Smearing bounds for an electron gas in four bands

Point charges Z fill space on a rigid background of charge density −3/(4πr_s³), with Coulomb forces, in Hartree units. We bound the ground-state energy per particle, ε, at r_s = 0.5, 1.5, 15 and 40.

Species | Fixed share | Z | Principal masses | Statistics
A | 0.1 | 1 | 1, 1, 5 | Fermi, eight flavours
B | 0.4 | 1 | 2, 2, 40 | Fermi, four flavours
C | 0.1 | 1 | 3 | Fermi, eight flavours
D | 0.4 | 1 | 4, 4, 20 | Fermi, six flavours

Bounds are rounded outwards (lower ones down, upper ones up) unless marked ≈, and each species' trial energy is rounded up. Gaps come from the printed numbers.

Following Lieb and Narnhofer, smear each charge over a radius R, with a share Q(y) of it within yR. By Newton's theorem that lowers the repulsion, and with the self-energies Z²α/R added the electrostatic energy is positive. Here α = (1 + ∫₀¹Q²/y² dy)/2. The background costs ZβR²/(2r_s³) more, with β = ∫₀¹y² dQ. The best R = r_s∛(Zα/β) bounds the potential energy by −cZ^(5/3)/r_s, where c = (3/2)∛(α²β).

(a) The density ∝ y²(1 + 4y)(1 − y⁶) has Q = (33/73)y⁵ + (110/73)y⁶ − (15/73)y¹¹ − (55/73)y¹², so Q²/y² = (1089/5329)y⁸ + (7260/5329)y⁹ + (12100/5329)y¹⁰ − (990/5329)y¹⁴ − (6930/5329)y¹⁵ − (12100/5329)y¹⁶ + (225/5329)y²⁰ + (1650/5329)y²¹ + (3025/5329)y²². Then 2α = 1 + 121/5329 + 726/5329 + 1100/5329 − 66/5329 − 3465/42632 − 12100/90593 + 75/37303 + 75/5329 + 3025/122567 = 137558255/116683784, and β = 165/511 + 165/146 − 165/949 − 330/511 = 8415/13286. So ∛(α/β) = 0.9763 and c ≤ 0.9057.

(b) The density ∝ y(1 + 5y²)(1 − y²)² has Q = 2y⁴ + 4y⁶ − 9y⁸ + 4y¹⁰, so Q²/y² = 4y⁶ + 16y⁸ − 20y¹⁰ − 56y¹² + 113y¹⁴ − 72y¹⁶ + 16y¹⁸. Then 2α = 1 + 4/7 + 16/9 − 20/11 − 56/13 + 113/15 − 72/17 + 16/19 = 19837952/14549535, and β = 4/3 + 3 − 36/5 + 10/3 = 7/15. So ∛(α/β) = 1.135 and c ≤ 0.9013.

(c) The density ∝ (1 + 5y²)(1 − y³)/y has Q = (70/117)y² + (175/117)y⁴ − (28/117)y⁵ − (100/117)y⁷, so Q²/y² = (4900/13689)y² + (24500/13689)y⁴ − (3920/13689)y⁵ + (30625/13689)y⁶ − (23800/13689)y⁷ + (784/13689)y⁸ − (35000/13689)y⁹ + (5600/13689)y¹⁰ + (10000/13689)y¹². Then 2α = 1 + 4900/41067 + 4900/13689 − 1960/41067 + 4375/13689 − 2975/13689 + 784/123201 − 3500/13689 + 5600/150579 + 10000/177957 = 24239915/17617743, and β = 35/117 + 350/351 − 20/117 − 700/1053 = 485/1053. So ∛(α/β) = 1.143 and c ≤ 0.9028.

The uniform ball has α = β = 3/5 and c = 9/10, the best of these. Ideal Fermi seas, with the masses' geometric mean, bound the kinetic energy by (0.1 × 0.055248 + 0.4 × 0.069608 + 0.1 × 0.031491 + 0.4 × 0.042162)/r_s² ≈ 0.053382/r_s². From above, fermions take the best of a Fermi sea, a polarized one and a polarized determinant of Gaussians on a bcc lattice. The species are either mixed but independent, or apart in neutral domains, and the table has each one's energy per particle.

r_s | 0.5 | 1.5 | 15 | 40
ε ≥, (a) | −1.598 | −0.5801 | −0.06015 | −0.02261
ε ≥, (b) | −1.590 | −0.5772 | −0.05985 | −0.02250
ε ≥, (c) | −1.593 | −0.5782 | −0.05995 | −0.02254
ε ≥, uniform balls | −1.587 | −0.5763 | −0.05977 | −0.02247
A mixed | −0.032 (sea) | −0.0708 (polarized) | −0.02073 (crystal) | −0.00878 (crystal)
B mixed | −0.170 (sea) | −0.1595 (polarized) | −0.03445 (crystal) | −0.01430 (crystal)
C mixed | −0.141 (sea) | −0.1293 (crystal) | −0.02300 (crystal) | −0.00931 (crystal)
D mixed | −0.274 (sea) | −0.2208 (crystal) | −0.03699 (crystal) | −0.01489 (crystal)
ε ≤, mixed | −0.194 | −0.1721 | −0.03294 | −0.01348
A apart | 0.480 (sea) | −0.0681 (sea) | −0.03766 (crystal) | −0.01730 (crystal)
B apart | −0.096 (sea) | −0.1787 (polarized) | −0.04464 (crystal) | −0.01892 (crystal)
C apart | 0.008 (sea) | −0.1274 (sea) | −0.04482 (crystal) | −0.01897 (crystal)
D apart | −0.290 (sea) | −0.2503 (polarized) | −0.04865 (crystal) | −0.01985 (crystal)
ε ≤, apart | −0.105 | −0.1911 | −0.04556 | −0.01913
best gap/(0.9/r_s) | 77% | 64% | 24% | 15%